Quenched free energy of a disordered three-state Potts chain in fields

Each site of an infinite chain has one of three colours. A step adds a site, with weight u, v or w for its colour, times x if it repeats the last one. Steps are independently of type A with (x, v) = (3, 4) or B with (x, v) = (6, 3), equally likely, and u = 1 and w = 1 throughout. Bound γ = lim ⟨ln Z⟩/N = −βf per step.

Bounds are rounded outwards (lower ones down, upper ones up), as are the least and greatest ratios below. Gaps come from the printed numbers.

The state is the last colour. From the old state (row) to the new (column), the transfer matrices are A = [3 4 1; 1 12 1; 1 4 3] and B = [6 3 1; 1 18 1; 1 3 6].

By Jensen, averaging Z itself bounds γ from above: (1/2)A + (1/2)B = [9 7 2; 2 30 2; 2 7 9]/2 has the characteristic polynomial 4λ³ − 96λ² + 589λ − 1057 and top eigenvalue (41 + √473)/4 ≈ 15.6871, so γ ≤ 2.7529. Multiplying each type's matrix by some c > 0 only adds ⟨ln c⟩ to γ, but can improve this annealed bound (Morita). Annealing shifts the types' frequencies to 0.410 and 0.590, and c = (7, 5) counters that. It gives [51 43 12; 12 174 12; 12 43 51]/2, with eigenvalue (237 + √16449)/4 ≈ 91.3134, and subtracting (1/2) ln 7 + (1/2) ln 5 leaves γ ≤ 2.7367. Such weights on runs of 2, 3 and 4 steps give 2.7365446, 2.7365445 and 2.7365445. From below, ln Z is convex in the entries' logarithms, so each entry may be replaced by its geometric mean: [4.24264 3.46410 1; 1 14.6969 1; 1 3.46410 4.24264] has eigenvalue 15.3803, and γ ≥ 2.7330.

End the product of matrices with the column e = (1, 3, 1), which doesn't change γ. A step M after the k steps W multiplies Z by a weighted mean of the ratios of WMe's components to We's, whatever came earlier. So the mean logarithms of the least and greatest ratio bound γ.
k = 0: Ae = (16, 38, 16): 38/3 to 16; Be = (16, 56, 16): 16 to 56/3. So (1/2) ln(38/3) + (1/2) ln 16 ≤ γ ≤ (1/2) ln 16 + (1/2) ln(56/3), or 2.655 ≤ γ ≤ 2.850.
k = 1: AAe = (216, 488, 216): 244/19 to 27/2; ABe = (288, 704, 288): 18 to 352/19; BAe = (226, 716, 226): 179/14 to 113/8; BBe = (280, 1040, 280): 35/2 to 130/7. So (1/4) ln(244/19) + (1/4) ln 18 + (1/4) ln(179/14) + (1/4) ln(35/2) ≤ γ ≤ (1/4) ln(27/2) + (1/4) ln(352/19) + (1/4) ln(113/8) + (1/4) ln(130/7), or 2.713 ≤ γ ≤ 2.773.
k = 2: AAAe = (2816, 6288, 2816): 786/61 to 352/27; AABe = (3968, 9024, 3968): 496/27 to 1128/61; ABAe = (3768, 9044, 3768): 12.846 to 157/12; ABBe = (5280, 13040, 5280): 55/3 to 815/44; BAAe = (2976, 9216, 2976): 12.871 to 13.169; BABe = (4128, 13248, 4128): 18.265 to 18.503; BBAe = (3730, 13340, 3730): 667/52 to 373/28; BBBe = (5080, 19280, 5080): 127/7 to 241/13. The unrounded ratios give 2.729 ≤ γ ≤ 2.748.
k = 3: AAAAe = (36416, 81088, 36416): 12.895 to 569/44; AAABe = (51968, 116224, 51968): 203/11 to 18.484; AABAe = (51248, 116064, 51248): 1209/94 to 12.916; AABBe = (73280, 167040, 73280): 1145/62 to 870/47; ABAAe = (48768, 116544, 48768): 12.886 to 12.943; ABABe = (69504, 167232, 69504): 18.445 to 18.491; ABBAe = (68280, 167540, 68280): 12.848 to 569/44; ABBBe = (97440, 241520, 97440): 203/11 to 18.522; BAAAe = (38576, 118816, 38576): 12.892 to 12.963; BAABe = (54848, 170368, 54848): 1714/93 to 1331/72; BABAe = (53508, 170328, 53508): 12.856 to 12.963; BABBe = (76080, 245280, 76080): 1585/86 to 18.515; BBAAe = (48480, 171840, 48480): 12.881 to 12.998; BBABe = (68640, 246720, 68640): 18.402 to 18.495; BBBAe = (66130, 247580, 66130): 12.841 to 13.018; BBBBe = (93400, 357200, 93400): 18.385 to 18.527. The unrounded ratios give 2.7345 ≤ γ ≤ 2.7399.

Gaps are relative to the plain annealed bound's excess over the last row's midpoint, 0.0164.
k | sequences | γ ≥ | γ ≤ | gap | time
3 | 16 | 2.7345 | 2.7399 | 33% | <0.01 s
4 | 32 | 2.7359 | 2.7376 | 10% | <0.01 s
5 | 64 | 2.73637 | 2.73684 | 2.9% | <0.01 s
6 | 128 | 2.73649 | 2.73663 | 0.85% | <0.01 s
7 | 256 | 2.736529 | 2.736570 | 0.25% | <0.01 s
8 | 512 | 2.736539 | 2.736552 | 0.079% | <0.01 s
10 | 2,048 | 2.7365440 | 2.7365452 | 0.0073% | 0.01 s
12 | 8,192 | 2.736544412 | 2.736544505 | 0.00057% | 0.05 s

The periodic chain AB = [23 84 13; 19 222 19; 13 84 23] grows at 2.7357 per step, below γ. Long pure stretches, with eigenvalues 8 + 2√6 and (25 + √145)/2, give 2.7380, above γ.